Ising model on the star lattice: how to share the energy among clusters

The infinite star lattice has sites (0,−5), (−5,0), (5,0), (3,1), (1,3), (0,5), repeated with periods (4,4) and (−4,8), with metric R² = x² + xy + y². Each site has a spin σ = ±1, and H = Σ J σᵢσⱼ − Σ h σᵢ, counting each pair once, with couplings labelled by symmetry class.

class | R² | example | pairs per site
1 | 3 | (5,0) to (3,1) | 1
2 | 4 | (3,1) to (1,3) | 1/2

Bound the ground-state energy per site, E₀, for (J₁, J₂, h) = (5, 1, 1), (3, 1, 5) and (5, −2, 5).

With spatial averages M = ⟨σ⟩ and C = ⟨σᵢσⱼ⟩, the energy per site is E = J₁C₁ + (1/2)J₂C₂ − hM. If a cluster's energy ε averages to E over its symmetry images, then E₀ ≥ min ε. Equal shares divide each coefficient by the number of such terms in the cluster. Optimized shares, from a linear program, move weight between terms that are congruent under the lattice's symmetries. Consistent marginals also allow differences of congruent products that are not in H, which average to zero too. Every bound is checked exactly on all states. The clusters need not be nested, and a site's letter also stands for its value.

sites | cluster | terms in M, C₁, C₂ | states up to symmetry
4 | a (4,−1), b (5,0), c (3,1), d (1,3) | 4, 3, 1 | 12
6 | a (4,−1), b (5,0), c (3,1), d (1,3), e (−1,4), f (0,5) | 6, 6, 1 | 24
9 | a (4,−1), b (9,−1), c (5,0), d (7,0), e (3,1), f (8,1), g (1,3), k (−1,4), l (0,5) | 9, 9, 2 | 272
12 | a (5,−5), b (3,−4), c (4,−3), d (4,−1), e (9,−1), f (5,0), g (7,0), k (3,1), l (8,1), m (1,3), o (−1,4), p (0,5) | 12, 12, 3 | 752

The 4-site cluster can be checked by hand. The table below lists its states up to symmetry, with their sums of the terms in M, C₁, C₂, and their energies.
For (5, 1, 1), equal shares for (M, C₁, C₂) are (−1/4, 5/3, 1/2), which gives ε₁ ≥ −8/3. Adding −(1/4)d − (1/4)c + (1/4)(a + b), which averages to 0, gives ε₁′ ≥ −13/6.
For (3, 1, 5), equal shares are (−5/4, 1, 1/2), which gives ε₂ ≥ −4. Adding (3/4)d − (7/12)c − (1/12)(a + b), which averages to 0, gives ε₂′ ≥ −17/6.
For (5, −2, 5), equal shares are (−5/4, 5/3, −1), which gives ε₃ ≥ −31/6. Adding (1/4)d − (1/8)(a + b) + (7/24)(ac + bc) − (7/12)ab, which averages to 0, gives ε₃′ ≥ −13/3.

abcd | sums of its terms | 12ε₁ | 6ε₁′ | 4ε₂ | 6ε₂′ | 12ε₃ | 6ε₃′
++++ | 4, 3, 1 | 54 | 27 | −6 | −9 | −12 | −6
+++− | 2, 3, −1 | 48 | 27 | 0 | −9 | 42 | 18
++−+ | 2, −1, −1 | −32 | −13 | −16 | −17 | −38 | −26
++−− | 0, −1, 1 | −14 | −1 | −2 | −5 | −32 | −26
+−++ | 2, −1, 1 | −20 | −13 | −12 | −17 | −62 | −26
+−+− | 0, −1, −1 | −26 | −13 | −6 | −17 | −8 | −2
+−−+ | 0, −1, −1 | −26 | −13 | −6 | −1 | −8 | 1
+−−− | −2, −1, 1 | −8 | −1 | 8 | 11 | −2 | 1
−−++ | 0, −1, 1 | −14 | −13 | −2 | −1 | −32 | −20
−−+− | −2, −1, −1 | −20 | −13 | 4 | −1 | 22 | 4
−−−+ | −2, 3, −1 | 60 | 27 | 20 | 39 | 102 | 54
−−−− | −4, 3, 1 | 78 | 39 | 34 | 51 | 108 | 54

For (5, 1, 1), take σ = −1 only where 2x + y ≡ 1, 2 mod 6 (6-site cell). Its moments (M, C₁, C₂) are (0, −1/3, −1), so E₀ ≤ −13/6. The table gives a lowest state of each cluster under equal shares, and its lower bounds. Gaps, in brackets, are relative to the ordering energy (a uniformly random configuration’s energy minus this one’s), 13/6. Consistent marginals gain nothing over optimized shares on these clusters.

sites | lowest state | equal | optimized
4 | ++−+ | −8/3 (23%) | −13/6
6 | ++−++− | −5/2 (15%) | −13/6
9 | +++−−+++− | −5/2 (15%) | −13/6
12 | ++−+++−−+++− | −5/2 (15%) | −13/6

So E₀ = −13/6. On 4 sites equal shares pick ++−+, which, averaged over the cluster's symmetries, gives ⟨c⟩ = −1 but ⟨d⟩ = 1, although these are congruent.

For (3, 1, 5), take σ = −1 only where x ≡ 3 mod 4 (6-site cell). Its moments are (1/3, −1/3, −1/3), so E₀ ≤ −17/6. Gaps, in brackets, are relative to the ordering energy, 17/6. Consistent marginals gain nothing over optimized shares on these clusters.

sites | lowest state | equal | optimized
4 | ++−+ | −4 (41%) | −17/6
6 | ++−++− | −19/6 (12%) | −17/6
9 | +++−−+++− | −19/6 (12%) | −17/6
12 | ++−+++−−+++− | −19/6 (12%) | −17/6

So E₀ = −17/6.

For (5, −2, 5), take σ = −1 only where y ≡ 0 mod 2 (6-site cell). Its moments are (1/3, −1/3, 1), so E₀ ≤ −13/3. Gaps, in brackets, are relative to the ordering energy, 13/3. Consistent marginals gain nothing over optimized shares on these clusters. An entry “same” repeats the bound to its left.

sites | lowest state | equal | optimized
4 | +−++ | −31/6 (19%) | −13/3
6 | ++−−++ | −13/3 | same
9 | ++++−−−++ | −13/3 | same
12 | ++−−++++−++− | −13/3 | same

So E₀ = −13/3. On 4 sites equal shares pick +−++, which gives ⟨ab⟩ = −1 but ⟨ac⟩ = 0.

The linear programs for the two largest clusters took 0.1 s on 9 sites and 0.2 s on 12 sites.